A particle in a polyomino of 14 squares with three partitions

· A B C D E
F G H I J K
L M N · · ·

A to N are unit squares. Walls of zero thickness stand between A and G, between B and C and between G and H. Bound the lowest eigenvalue λ of the continuum −∇² in the lettered region, with ψ = 0 on its walls. Which shared edges matter most to the lower bound?

Bounds are rounded outwards (lower ones down, upper ones up). Gaps and losses come from the printed bounds.

Enlarging the region lowers λ, so the enclosing 6×3 box gives λ ≥ π²(1/36 + 1/9) ≥ 1.370. Rounding it into a disc of the same area 14 also lowers it (Faber–Krahn), so λ ≥ 2.4048²π/14 ≥ 1.297. Along a wall-to-wall chord of length ℓ, the kinetic energy is at least π²/ℓ² per unit probability. Summed over the axis-parallel chords through a point, 1/ℓ² is 1/16 + 1/9 = 25/144 in H; 1/9 + 1/9 = 2/9 in N; 1/16 + 1/4 = 5/16 in I, J and K; 1/9 + 1/4 = 13/36 in B, C, D, E, L and M; 1/4 + 1/4 = 1/2 in F and G; 1/4 + 1 = 5/4 in A. So λ ≥ 25π²/144 ≥ 1.713.

The inscribed 3×2 rectangle CDEIJK gives λ ≤ 13π²/36 ≤ 3.565. A better trial state mixes the normalized ground states of two rectangles, each extended by zero: u₁ on CDEIJK (3×2, level 3.565) and u₂ on HIJK (4×1, level 10.49). Where they overlap, (∫uᵢuⱼ, ∫∇uᵢ·∇uⱼ) is (0.534, 1.65) for u₁u₂. These are rounded to the safe side, and ψ = 25u₁ + u₂ has ∫ψ² ≥ 652.7 and ∫|∇ψ|² ≤ 2321.115, so λ ≤ 3.557.

Hersch's method gives each shared edge its own number p, and adds p∫ψ² over that edge to the energy on one side and −p∫ψ² on the other, which changes nothing in total. Each square then separates into intervals with these Robin coefficients at their ends (∞ at walls), and λ is at least the lowest square's level. The table gives each interval's two coefficients and its ground state, with rounded constants and coordinates measured within the square, and adds up the exact levels, each rounded down.

square | x ends: ground state | y ends: ground state | level ≥
A | (∞, −2.58): sinh(2.55x) | (∞, ∞): sin(πy) | −6.50 + 9.86 = 3.36
B | (2.58, ∞): sin(2.39(1−x)) | (−1.69, ∞): sinh(1.54(1−y)) | 5.72 − 2.38 = 3.34
C | (∞, −0.27): sin(1.38x) | (−0.46, ∞): sin(1.21(1−y)) | 1.89 + 1.45 = 3.34
D | (0.27, 0.68): cos(0.921x − 0.29) | (0.02, ∞): sin(1.58(1−y)) | 0.84 + 2.50 = 3.34
E | (−0.68, ∞): sin(0.949(1−x)) | (0, ∞): cos(πy/2) | 0.90 + 2.46 = 3.36
F | (∞, −0.81): sin(0.741x) | (0.18, ∞): sin(1.68(1−y)) | 0.54 + 2.81 = 3.35
G | (0.81, ∞): sin(1.96(1−x)) | (−1.16, ∞): sinh(0.704(1−y)) | 3.85 − 0.50 = 3.35
H | (∞, −0.61): sin(1.04x) | (1.2, 1.69): cos(1.51y − 0.67) | 1.08 + 2.28 = 3.36
I | (0.61, −0.35): sin(0.207x + 0.33) | (∞, 0.46): sin(1.82y) | 0.04 + 3.30 = 3.34
J | (0.35, 0.68): cos(0.963x − 0.35) | (∞, −0.02): sin(1.56y) | 0.92 + 2.42 = 3.34
K | (−0.68, ∞): sin(0.949(1−x)) | (∞, 0): sin(πy/2) | 0.90 + 2.46 = 3.36
L | (∞, −0.54): sin(1.12x) | (∞, −0.18): sin(1.45y) | 1.25 + 2.09 = 3.34
M | (0.54, −0.91): cosh(0.987x + 0.61) | (∞, 1.16): sin(2.08y) | −0.98 + 4.32 = 3.34
N | (0.91, ∞): sin(2.00(1−x)) | (∞, −1.2): sinh(0.790y) | 3.99 − 0.63 = 3.36

Hence λ ≥ 3.34, set by B, C, D, I, J, L and M. Subdividing tightens this. Each row below uses the optimal p on its grid for the lower bound, and Rayleigh–Ritz with piecewise biquadratic functions for the upper one. Graded parts grow as 1:3:5:… from both ends.

parts per side | numbers p | functions | lower | upper | gap/upper | time
1 | 16 | 33 | 3.35 | 3.52 | 4.8% | 5 ms
2 equal | 88 | 177 | 3.424 | 3.490 | 1.9% | 10 ms
4 equal | 400 | 801 | 3.451 | 3.483 | 0.92% | 50 ms
8 equal | 1696 | 3393 | 3.464 | 3.480 | 0.46% | 0.2 s
8 graded | 1696 | 3393 | 3.4710 | 3.4778 | 0.20% | 0.1 s
16 graded | 6976 | 13953 | 3.4750 | 3.4772 | 0.063% | 0.7 s

The certificate's 3.34 closes 92% of the gap between the chords' 1.713 and the upper bound 3.4772.

The undivided squares give 3.356 with optimal p. Here one edge at a time is held at p = 0, a plain Neumann cut, and the others are re-optimized.

edge | size of its best p | λ ≥ | loss
J–K | 0.69 | 3.246 | 0.110
D–E | 0.68 | 3.247 | 0.109
C–I | 0.46 | 3.248 | 0.108
H–I | 0.62 | 3.266 | 0.090
B–H | 1.69 | 3.272 | 0.084
H–N | 1.20 | 3.288 | 0.068
I–J | 0.34 | 3.312 | 0.044
A–B | 2.58 | 3.324 | 0.032
C–D | 0.27 | 3.325 | 0.031
M–N | 0.91 | 3.337 | 0.019
G–M | 1.16 | 3.337 | 0.019
F–G | 0.81 | 3.353 | 0.003
L–M | 0.54 | 3.355 | 0.001
D–J | 0.02 | 3.356 | <0.001

No other edge costs more than the last row. The largest p, 2.58 at A–B, isn't the most needed: its two squares hold <0.1% of the best trial state, and those of J–K hold 38%.